Whole electrons as constraints: the propadienylidene radical anion (H₂CCC⁻) as the C2–C3 bond stretches, (9e, 8o)

The model geometry is planar C2v, with these bond lengths in Å: C1–C2 1.37; C2–C3 1.28; C1–H1, C1–H2 1.10. Angles: C1–C2–C3 180°, H1–C1–C2 122°. From there C2–C3 is set to r = 1.28, 2.6, 3.2 and 4.1 Å, the pieces moving rigidly. At each point H is the Coulomb Hamiltonian of 9 electrons in the 8 active orbitals of a ²B₁ CASSCF/cc-pVDZ solution, with 6 inner orbitals (5 a₁, 1 b₂) kept full. This finite model is defined by its integrals in double precision, and its lower bounds say nothing about the continuum.

The active orbitals are rotated to diagonalize their Löwdin population on one side of the bond, A (C1, C2, H1 and H2), assigned to A if that exceeds ½, and made natural within each side. At 4.1 Å, A has orbitals 1, 2, 3 and 4 of these (C2v labels):
1 (a₁): on C2; C2 2s 64%, C2 2p 29%
2 (b₁): π(C1–C2); C1 2p 63%, C2 2p 36%
3 (b₂): C2 2p
4 (b₁): π*(C1–C2); C2 2p 62%, C1 2p 37%
5 (a₁): C3 2s
6 (b₂): C3 2p
7 (b₁): C3 2pπ
8 (a₁): C3 2p

E(r) is H's lowest doublet eigenvalue, in millihartree (mEh) from −114.726 hartree, and the stretching energy is E(4.1 Å) − E(1.28 Å). Do the density-matrix lower bounds share out fractions of an electron, and what does it buy to forbid that?

Energy bounds are rounded outwards (lower ones down, upper ones up). The gaps and percentages that follow come from the printed numbers.

⟨H⟩ is linear in the one- and two-electron density matrices (the moments), so its minimum under conditions that every state obeys is a lower bound, here certified in interval arithmetic. The minimizing moments are called the optimum. With annihilators a, occupations n = a†a and their total N, ⟨B†B⟩ ≥ 0 for any linear combination B of monomials aa (D), a†a† (Q) or a†a (G). For aaa (T1) or a†aa (T2), the three-electron terms cancel in ⟨B†B + BB†⟩ ≥ 0. With S_z = S = 1/2, the sum rules are ⟨X(N↑ − 5)⟩ = ⟨X(N↓ − 4)⟩ = ⟨XS₊⟩ = 0 for X = 1 or a†a.

A count K, meaning a sum of occupations with integer coefficients, has integer eigenvalues, so ⟨(K − j)(K − j − 1)⟩ ≥ 0 for every whole j. This cut is linear in the moments. It says that if ⟨K⟩ has the fractional part f, then K's variance is at least f(1 − f), where G only asks for 0.

Full CI gives a numerically exact trial state Ψ, and a stretching energy of 245.928 mEh. Each lower bound below is followed by its gap to the trial energy, as a share of that. N_A counts the active electrons on A, and is listed by its mean and variance (rounded and uncertified). A ! marks a variance that no state could have.
r | E ≤ | N_A in Ψ | E ≥ by DQG | its N_A | E ≥ by DQG+T1+T2 | its N_A
1.28 Å | 0.451 | 4.321, 0.804 | −12.86 (5.4%) | 4.329, 0.760 | −0.188 (0.26%) | 4.321, 0.798
2.6 Å | 207.996 | 4.546, 0.271 | 183.0 (10%) | 4.534, 0.189 ! | 206.334 (0.68%) | 4.543, 0.261
3.2 Å | 235.440 | 4.937, 0.060 | 214.7 (8.4%) | 4.820, 0.053 ! | 234.236 (0.49%) | 4.913, 0.058 !
4.1 Å | 246.379 | 4.994, 0.006 | 223.0 (9.5%) | 4.822, 0.007 ! | 244.05 (0.95%) | 4.928, 0.007 !
So at 4.1 Å, DQG and DQG+T1+T2 share the charge between the sides as no state or mixture of states could.

At 4.1 Å, Ψ has the leading weights |22102110⟩ 0.930, |20122110⟩ 0.032, |22100112⟩ 0.020, |21112110⟩ 0.0057 (digits are occupations), and the mean occupations 1.99, 1.93, 1.00, 0.08, 1.96, 1.00, 1.00, 0.05. The DQG optimum has 1.96, 1.85, 0.91, 0.10, 1.94, 1.03, 1.03, 0.18. A search over coefficients 0 and ±1 now adds, at first one at a time, cuts that are violated by over 0.001 (n with no arrow counts both spins). Each line describes the optimum under the cuts above it, only the first few are shown, and a sum marked ≈ was taken before rounding. From DQG, each line's cut is the best of up to six tried, except an opening one for N_A.

From DQG, where E ≥ 223.0:
K = N_A = n₁ + n₂ + n₃ + n₄ has the mean 1.964 + 1.848 + 0.908 + 0.102 ≈ 4.822 and, from its terms' variances and covariances, the variance 0.065 + 0.223 + 0.084 + 0.191 + 2(0.028 − 0.035 − 0.048 − 0.067 − 0.176 + 0.020) ≈ 0.007, below 0.822×0.178 = 0.146 (in Ψ, 4.994 and 0.006). Imposing ⟨(K − 4)(K − 5)⟩ ≥ 0 gives E ≥ 236.13, with 56% of the gap closed.
K = n₁↓ + n₂↓ + n₃↑ + n₄↓ + n₅↑ − n₅↓ has the mean 2.304 and the variance 0.129, below 0.304×0.696 = 0.212 (in Ψ, 2.334 and 0.235). Imposing ⟨(K − 2)(K − 3)⟩ ≥ 0 gives E ≥ 236.94, with 60% of the gap closed so far.
K = n₁↑ + n₂↑ + n₄↑ + n₅↓ + n₇↑ − n₅↑ − n₆↓ has the mean 2.670 and the variance 0.179, below 0.670×0.330 = 0.221 (in Ψ, 2.661 and 0.231). Imposing ⟨(K − 2)(K − 3)⟩ ≥ 0 gives E ≥ 237.15, with 61% of the gap closed so far.
K = n₅↑ + n₇↓ − n₅↓ − n₆↑ has the mean −0.678 and the variance 0.192, below 0.322×0.678 = 0.218 (in Ψ, −0.665 and 0.228). Imposing ⟨K(K + 1)⟩ ≥ 0 gives E ≥ 237.44, with 62% of the gap closed so far.

From DQG+T1+T2, where E ≥ 244.05:
K = N_A = n₁ + n₂ + n₃ + n₄ has the mean 4.928 and the variance 0.007, below 0.928×0.072 = 0.067 (in Ψ, 4.994 and 0.006). Imposing ⟨(K − 4)(K − 5)⟩ ≥ 0 gives E ≥ 246.314, with 97% of the gap closed.

At 2.6 Å, the orbitals are 1 [π(C1–C2), b₁], 2 [on C2, a₁], 3 [C2 2p, b₂], 4 [π*(C1–C2), b₁], 5 [C3 2s, a₁], 6 [C3 2p, b₂], 7 [C3 2pπ, b₁] and 8 [C3 2p, a₁], with the first 4 on A. Ψ has the leading weights |22102110⟩ 0.510, |21102111⟩ 0.388, |01122111⟩ 0.018, |02122110⟩ 0.016, and the mean occupations 1.91, 1.55, 0.99, 0.10, 1.99, 1.01, 1.00, 0.46. The DQG optimum has 1.88, 1.54, 0.98, 0.13, 1.97, 1.02, 1.00, 0.47.

From DQG, where E ≥ 183.0:
K = N_A = n₁ + n₂ + n₃ + n₄ has the mean 1.882 + 1.543 + 0.980 + 0.129 ≈ 4.534 and, from its terms' variances and covariances, the variance 0.200 + 0.277 + 0.049 + 0.225 + 2(0.058 − 0.035 − 0.202 − 0.049 − 0.093 + 0.040) ≈ 0.189, below 0.534×0.466 = 0.249 (in Ψ, 4.546 and 0.271). Imposing ⟨(K − 4)(K − 5)⟩ ≥ 0 gives E ≥ 186.9, with 16% of the gap closed.
K = n₂ + n₄↑ + n₅↓ + n₈ has the mean 3.066 and the variance 0.036, below 0.066×0.934 = 0.062 (in Ψ, 3.050 and 0.056). Imposing ⟨(K − 3)(K − 4)⟩ ≥ 0 gives E ≥ 187.0, with 16% of the gap closed so far.
K = n₅↑ + n₇↓ − n₅↓ has the mean 0.1428 and the variance 0.1138, below 0.1428×0.8572 = 0.1224 (in Ψ, 0.1428 and 0.1244). Imposing ⟨K(K − 1)⟩ ≥ 0 gives E ≥ 187.1, with 16% of the gap closed so far.
K = n₁↓ + n₃ + n₅↓ + n₆ has the mean 3.930 and the variance 0.051, below 0.930×0.070 = 0.065 (in Ψ, 3.947 and 0.053). Imposing ⟨(K − 3)(K − 4)⟩ ≥ 0 gains next to nothing.
K = n₃↓ + n₅↓ − n₅↑ has the mean 0.6473 and the variance 0.2218, below 0.6473×0.3527 = 0.2283 (in Ψ, 0.6531 and 0.2282). Imposing ⟨K(K − 1)⟩ ≥ 0 gives E ≥ 187.2, with 17% of the gap closed so far.

The lower bounds after up to 105 such cuts each (at most 12 a round), with the share of each gap that the cut for N_A alone closes, and that all of them close (– if the search found none violated by over 0.001 at the start, or there was no gap):
r | DQG and cuts | N_A alone | all cuts | DQG+T1+T2 and cuts | N_A alone | all cuts
1.28 Å | −12.64 (5.3%) | – | 1.7% | −0.188 (0.26%) | – | –
2.6 Å | 187.3 (8.4%) | 16% (E ≥ 186.9) | 17% | 206.334 (0.68%) | – | –
3.2 Å | 223.62 (4.8%) | 36% (E ≥ 222.15) | 43% | 234.889 (0.22%) | 54% (E ≥ 234.889) | 54%
4.1 Å | 238.44 (3.2%) | 56% (E ≥ 236.13) | 66% | 246.314 (0.026%) | 97% (E ≥ 246.314) | 97%

At 4.1 Å, DQG with cuts (32 s, the whole search included) is still looser than DQG+T1+T2 without (9.8 s). In this orbital space the stretching energy is at least 223.0 − 0.451 = 222.549 mEh by DQG, and at least 246.314 − 0.451 = 245.863 by DQG+T1+T2 and cuts.